⁶⁶Ge in the p3/2–f5/2–p1/2 shell model with pairing and quadrupole forces

⁶⁶Ge is modelled as four protons and six neutrons outside an inert ⁵⁶Ni core, in the finite basis of the orbits 1p3/2, 0f5/2 and 1p1/2 at ε = 0, 0.8 and 1.1 MeV. They interact only through isovector pairing of time-reversed states, with G = 0.2 MeV (so that a J = 0 pair in one orbit gains (j + ½)G), and the force −0.1 MeV·(r₁r₂/b²)² P₂(cos θ₁₂) between distinct nucleons, for oscillator orbitals of length b. Bound the ground-state energy E, the lowest of 51,630 levels.

Bounds are rounded outwards (lower ones down, upper ones up). Gaps come from the printed numbers, and each set of other percentages is rounded to sum to 100%, counting any unlisted rest.

Diagonal elements of the interaction V, in MeV:
p3/2–p3/2, J = 0…3: −0.81, −0.08, 0.24, −0.08
p3/2–f5/2, J = 1…4: −0.35, 0.10, 0.20, −0.15 (T = 0) and −0.30, −0.01, 0.31, −0.08 (T = 1)
p3/2–p1/2, J = 1, 2: −0.41, −0.08 (T = 0) and 0.41, 0.08 (T = 1)
f5/2–f5/2, J = 0…5: −1.06, −0.30, −0.05, 0.19, 0.23, −0.17
f5/2–p1/2, J = 2, 3: 0.06, −0.28 (T = 0) and −0.06, 0.28 (T = 1)
p1/2–p1/2, J = 0, 1: −0.20, 0
Between J = 0 pairs in p3/2, f5/2, p1/2, V ≈ [−0.81, −0.59, −0.86; −0.59, −1.06, −0.83; −0.86, −0.83, −0.20].

Average over all determinants of protons (p3/2)⁴, neutrons (p3/2)⁴ (f5/2)². Pair counts times means of the unrounded V, isospin 0 then 1, are 10·(−0.0810) + 18·0.0683 for p3/2–p3/2, 4·(−0.0200) + 12·0.0200 for p3/2–f5/2 and 1·0.0526 for f5/2–f5/2. With Σε = 1.6, this centroid gives E ≤ 2.24.

H is the sum over 45 pairs of V + (ε₁ + ε₂)/9, whose lowest eigenvalues, with their (J, T), are at least −2.098 (0, 1), −0.903 (1, 0), −0.745 (1, 0) and −0.630 (2, 0). So E ≥ 45·(−2.098) ≥ −94.41. By Yang's bound one pair state holds at most 10·16/(2·24) = 10/3 pairs, so filling the multiplets gives E ≥ 10·(−2.098) + 10·(−0.903) + 10·(−0.745) + 15·(−0.630) ≥ −46.91.

Minimizing ⟨H⟩ over two-body density matrices that obey necessary conditions gives a lower bound. Coupled to good angular momentum, the matrix has 63 entries, with ⟨T²⟩ ≥ 2. D, Q and G require ⟨O†O⟩ ≥ 0 for O = aa, a†a† and a†a, and T1 and T2 require ⟨O†O + OO†⟩ ≥ 0 for a†a†a† and a†a†a, in blocks labelled by the rank and isospin of O. Where a row's optimum clearly violates a block not yet imposed, one is named. The last row gives up isospin averaging, to fix exactly Z = 4 valence protons.
conditions | blocks, largest size | E ≥ | gap | violated eigenvalue | time
D | 10, 5 | −94.40 | 1185% | G(1, 0): −4.7 | 20 ms
DQ | 20, 5 | −94.15 | 1182% | G(1, 0): −4.0 | 40 ms
DG | 22, 8 | −12.04 | 90% | T2(1/2, 1/2): −0.28 | 60 ms
DQG | 32, 8 | −12.04 | 90% | T2(1/2, 1/2): −0.28 | 70 ms
+T1 | 45, 22 | −9.00 | 49% | T2(1/2, 1/2): −0.14 | 0.1 s
+T2 | 60, 66 | −6.66 | 18% | – | 0.7 s
+sharp Z | 64, 130 | −6.06 | 10% | – | 14 s
From above, Hartree–Fock (0.1 s) gives −2.87 and diagonalization (51,630 states, 3 s) gives −5.28. So −6.06 ≤ E ≤ −5.28 MeV, with the lower bound from the +sharp Z row, whose own certificate isn't printed. Gaps to that upper bound are shares of 7.52 MeV, the trial state's gain below the centroid.

In the trial state, the DQG certificate's squares make up its gap of 6.76 MeV (D 57%, G 43%). Of its 12 G blocks, these matter most. Listed, from unrounded values, are the lowest eigenvalue at the DQ optimum, the MeV lost if the block is dropped, its squares' value in the trial state, and the main transitions in its leading square (where that is well determined).
block | eigenvalue | loss | value | transitions
(1, 0) | −4.00 | 5.4 | 0.40 | 46% f5/2→f5/2, 42% p3/2→p3/2, 10% f5/2→p3/2
(1, 1) | −1.00 | 1.4 | 1.03 | 38% f5/2→p3/2, 30% p1/2→p1/2, 19% f5/2→f5/2
(2, 0) | −3.93 | 0.51 | 0.45 | 34% p1/2→f5/2, 32% f5/2→p1/2, 16% f5/2→p3/2
(3, 0) | −3.86 | 0.49 | 0.46 | 53% f5/2→f5/2, 21% f5/2→p3/2, 19% p3/2→f5/2
(5, 0) | −2.76 | 0.17 | 0.20 | 100% f5/2→f5/2
(0, 0) | 3.45 | 0.12 | 0.14 | –
(4, 0) | −3.26 | 0.092 | 0.15 | 60% f5/2→p3/2, 40% p3/2→f5/2

The orbits' occupations (uncertified), and the number of pairs in the fullest J = 0 isotriplet, with I the total spin:
optimum | p3/2 | f5/2 | p1/2 | pairs | ⟨I²⟩
DQ | 3.86 | 4.14 | 2.00 | 45.00 | −417.7
DQG | 3.53 | 4.94 | 1.54 | 3.94 | 0.0
+T1 | 4.20 | 4.84 | 0.96 | 3.85 | 0.0
+T2 | 4.67 | 4.65 | 0.68 | 2.80 | 1.5
Hartree–Fock | 4.22 | 4.88 | 0.89 | 1.33 | 21.5
diagonalization | 4.26 | 4.85 | 0.89 | 2.54 | 0

Neighbouring nuclei, with the same H, have these two lower bounds and upper bound:
nucleus | DQG | +T2, proton number fixed exactly | E ≤
⁶⁴Ge | −10.12 | −7.16 | −6.27
⁶⁵Ge | −11.26 | −6.88 | −5.10
⁶⁶Ge | −12.04 | −6.06 | −5.28
⁶⁷Ge | −12.43 | −4.75 | −2.86
⁶⁸Ge | −11.68 | −2.99 | −2.06
Removing a neutron from ⁶⁶Ge changes E by −1.60 to 0.96 MeV. E(⁶⁵Ge) + E(⁶⁷Ge) − 2E(⁶⁶Ge) is between −1.07 and 4.16, which leaves its sign open.